Pairing of 45 active spin-½ fermions in momentum shells of a periodic cube: quasi-spin bounds

Above one frozen level, the model keeps four levels at ε = 0, 1, 2, 3 (in model units), with room for 6, 12, 8, 6 time-reversed pairs. Of the 45 spin-½ fermions, one in level 3 stays unpaired (seniority 1), and its fixed energy 2 is left out. With p_j pairs in level j, and S₊ = Σ S_j₊ creating a pair in any state,
H = 2 p₂ + 4 p₃ + 6 p₄ − G S₊S₋, G = 0.25.
Bound the lowest energy E in this sector.

Bounds are rounded outwards (lower ones down, upper ones up), and the terms that go into them to the safe side. Gaps come from the printed numbers, unless stated otherwise.

Blocking leaves Ω = 6, 12, 7, 6 places for 22 pairs. The levels are quasi-spins 3, 6, 7/2, 3, with S_j₊S_j₋ = p_j(Ω_j − p_j + 1). The Fermi sea p = (6, 12, 4, 0) gives E ≤ 40 − 0.25·(6·1 + 12·1 + 4·4) = 31.5. The total quasi-spin is ≤ 31/2, so its Casimir gives S₊S₋ ≤ 22·10 = 220 and E ≥ 40 − 0.25·220 = −15. The state φ that attains 220 fills each level to 22/31, and has energy (22/31)·88 − 55 ≤ 7.46.

Schur complement. The state φ draws 22 of 31 places without replacement, so its energy variance is (22·9/30)·[376/31 − (88/31)²] ≤ 26.868. Orthogonal to φ the quasi-spin is ≤ 29/2, so S₊S₋ ≤ 21·9 and H ≥ 40 − 0.25·189 = −7.25. With φ's energy rounded down, the lower root of (7.451 − E)(−7.25 − E) = 26.868 gives E ≥ −8.90.

Cauchy–Schwarz. Here the hole ordering S₊S₋ = S₋S₊ + 13 does better. With weights w = 0.16, 0.38, 0.23, 0.23 of sum 1, S₋S₊ ≤ Σ S_j₋S_j₊/w_j, so H ≥ Σ f_j(p_j) − 3.25 with convex f_j:
f₁ = −(0.25/0.16)(p + 1)(6 − p), increments −6.25, −3.13, 0, 3.13, 6.25, 9.38
f₂ = 2 p − (0.25/0.38)(p + 1)(12 − p), increments −4.58, −3.26, −1.95, −0.63, …, 9.89
f₃ = 4 p − (0.25/0.23)(p + 1)(7 − p), increments −1.43, 0.74, 2.91, 5.09, 7.26, 9.43, 11.61
f₄ = 6 p − (0.25/0.23)(p + 1)(6 − p), increments 1.65, 3.83, 6.00, 8.17, 10.35, 12.52
The 22 smallest increments end at 7.26 (next: 7.26) and give p = (5, 9, 5, 3), so E ≥ −9.375 − 1.737 + 6.956 + 4.956 − 3.25 ≥ −2.45.

Two-level pieces. Write H as a sum of three pieces, each with one step of the spectrum and a share of G, so that E is at least the sum of their minima. With q pairs above level k, a piece is tridiagonal in q, for two quasi-spins that Perron–Frobenius makes maximal.
k | piece | quasi-spins | q | lowest ≥
1 | 2 q − 0.0525 S₊S₋ | 3, 25/2 | 16 to 22 | 22.236
2 | 2 q − 0.105 S₊S₋ | 9, 13/2 | 4 to 13 | −6.677
3 | 2 q − 0.0925 S₊S₋ | 25/2, 3 | 0 to 6 | −13.503
Piece 1 has diagonal (23.285, 25.4425, 27.81, 30.3875, 33.175, 36.1725, 39.38) and off-diagonal −0.0525·(√918, √1440, √1596, √1440, √1050, √528). Shifted by −22.236, its pivots are 1.05, 0.794, 0.578, 0.542, 3.62, 13.1, 17 > 0.
Piece 3 has diagonal (−8.14, −8.2675, −8.025, −7.4125, −6.43, −5.0775, −3.355) and off-diagonal −0.0925·(√528, √1050, √1440, √1596, √1440, √918). Shifted by 13.503, its pivots are 5.36, 4.39, 3.43, 2.50, 1.61, 0.791, 0.22 > 0.
Summing all three, E ≥ 2.05.

Barta. No off-diagonal element of H is positive, so E is at least the least local energy Hψ/ψ of any ψ > 0. With the amplitude Π x_j^p_j on each placement of the 22 pairs, Hψ/ψ = Σ 2ε_j p_j − G[22 + (Σ p_j/x_j)(Σ (Ω_j − p_j) x_j)]. For x = 1, 0.818, 0.641, 0.464, the five lowest of the 196 fillings p and the highest are
(6, 10, 0, 6): 56 − 0.25·(22 + 31.156·6.123) ≥ 2.80
(6, 3, 7, 6): 70 − 0.25·(22 + 33.519·7.362) ≥ 2.80
(6, 12, 4, 0): 40 − 0.25·(22 + 26.911·4.707) ≥ 2.83
(0, 9, 7, 6): 82 − 0.25·(22 + 34.854·8.454) ≥ 2.83
(6, 12, 0, 4): 48 − 0.25·(22 + 29.291·5.415) ≥ 2.84
(1, 12, 7, 2): 64 − 0.25·(22 + 30.901·6.856) ≥ 5.53
So E ≥ 2.80.

The projected BCS state (S₁₊ + 0.79 S₂₊ + 0.61 S₃₊ + 0.46 S₄₊)²²|blocked⟩/22! has a squared norm of about 8.93, the t²² coefficient of (1 + t)⁶ (1 + 0.6241 t)¹² (1 + 0.3721 t)⁷ (1 + 0.2116 t)⁶. It has ⟨p⟩ ≈ 5.06, 9.22, 4.62, 3.11 and, from unrounded values, Σ 2ε_j⟨p_j⟩ ≤ 55.55879 and ⟨S₊S₋⟩ ≥ 206.43228, so E ≤ 55.55879 − 0.25·206.43228 ≤ 3.9508. Barta's least and greatest local energies Hψ/ψ for a converged ψ > 0 (196 components, 20 ms) give 3.9479 ≤ E ≤ 3.9480, with ⟨p⟩ ≈ 5.06, 9.24, 4.62, 3.09. That upper bound is a gain of 27.552 on the sea, of which this projected state misses 0.010%.

The column G = 0.25 gives the gap from each lower bound above to 3.9480, as a share of that gain. The other two use their own gains, and retuned, unrounded bounds.
method | G = 0.0625 | G = 0.25 | G = 1 | time
Casimir | 750% | 69% | 13% | <1 ms
Schur | 698% | 47% | 0.96% | <1 ms
Cauchy–Schwarz | 99.9% | 23% | 16% | 40 ms
two-level pieces | 147% | 6.9% | 0.32% | 20 ms
Barta | 109% | 4.2% | 0.17% | 30 ms